Particular solutions in a convex pentagon

The vertices are A(1, 0), B(4, 2), C(2, 3), D(1, 3) and E(0, 1), anticlockwise. Enclose the lowest eigenvalues of the continuum −∇² with hard walls.

Bounds are rounded outwards (lower ones down, upper ones up), and the relative error ε is rounded up.

In polar coordinates about a corner, with θ = 0 on the next side and continuous across the polygon, write [ν] = J_ν(1.81r) sin νθ. If ν is a multiple of 180°/angle, this vanishes on both adjacent sides. The sum u of the terms below solves −∇²u = 1.81²u exactly, and is fitted to be small on the walls. Every fit starts from an accurate finite-element estimate of the level.

corner | angle | terms | r, θ at (1.6, 1.8) | value there
A | 101.31° | −0.1[1.777] − 0.49[3.553] − 0.78[5.330] | 1.897, 37.9° | −0.1209
B | 60.26° | −3.37[2.987] | 2.408, 31.3° | −1.4520
C | 153.43° | 1.55[1.173] + 0.26[2.346] − 2.01[3.519] − 1.61[4.693] + 2.3[5.866] | 1.265, 71.6° | 1.0757
D | 116.57° | 1.4[1.544] − 1.77[3.088] − 0.2[4.633] | 1.342, 53.1° | 0.6360
E | 108.43° | 1.55[1.660] − 0.98[3.320] − 0.79[4.980] | 1.789, 71.6° | 0.8616

side | u at its midpoint, corner by corner | proved bound on its size along the side
AB | −0.2644 + 0.2659 − 0.0046 = −0.0031 | 0.011
BC | −0.3673 + 0.6134 − 0.2488 = −0.0027 | 0.0043
CD | 0.1806 − 0.3175 + 0.1376 = 0.0007 | 0.0032
DE | 0.1019 − 0.0294 − 0.0807 = −0.0082 | 0.0084
EA | 0.2557 + 0.3546 − 0.6081 = 0.0022 | 0.0084

On the disc of radius 1.05 about (1.6, 1.8), the angular mean of u is 1.000 J₀(1.81r), whose square integrates to 1.000²π×1.05²(J₀² + J₁²), with J₀ = 0.282 and J₁ = 0.581 at the rim. So ‖u‖ ≥ 1.20. Then ε = (wall maximum)√area/‖u‖ ≤ 0.011√6.5/1.20 ≤ 0.024, and Moler–Payne puts a level between 1.81²/(1 ± ε), in [3.19, 3.36]. It is λ₁, since finite elements prove λ₂ ≥ 6.63. Longer sums, with the wavenumber refitted, give:

terms | relative error ε | lower | upper | time
16 | 0.020 | 3.20 | 3.34 | 0.2 s
24 | 0.00043 | 3.2652 | 3.2681 | 0.2 s
32 | 1.8×10⁻⁵ | 3.26658 | 3.26671 | 0.3 s
40 | 1.2×10⁻⁵ | 3.266607 | 3.266687 | 0.4 s
48 | 8.1×10⁻⁷ | 3.2666445 | 3.2666499 | 0.4 s

With one corner left out and all 32 terms placed at the others, ε is 0.019 without C (ν = 1.173), 0.0088 without D (ν = 1.544), 0.0047 without E (ν = 1.660), 0.0022 without A (ν = 1.777) and 0.00045 without B (ν = 2.987).

Higher levels are enclosed in the same way, and numbered by finite-element bounds on their neighbours.

level | the one before ≤ | the next ≥ | ε, 48 terms | enclosure
2 | 3.27 | 9.03 | 9.6×10⁻⁷ | 6.692364 to 6.692378
3 | 6.70 | 11.7 | 1.9×10⁻⁶ | 9.139635 to 9.139671
4 | 9.14 | 13.8 | 2.2×10⁻⁶ | 11.907542 to 11.907595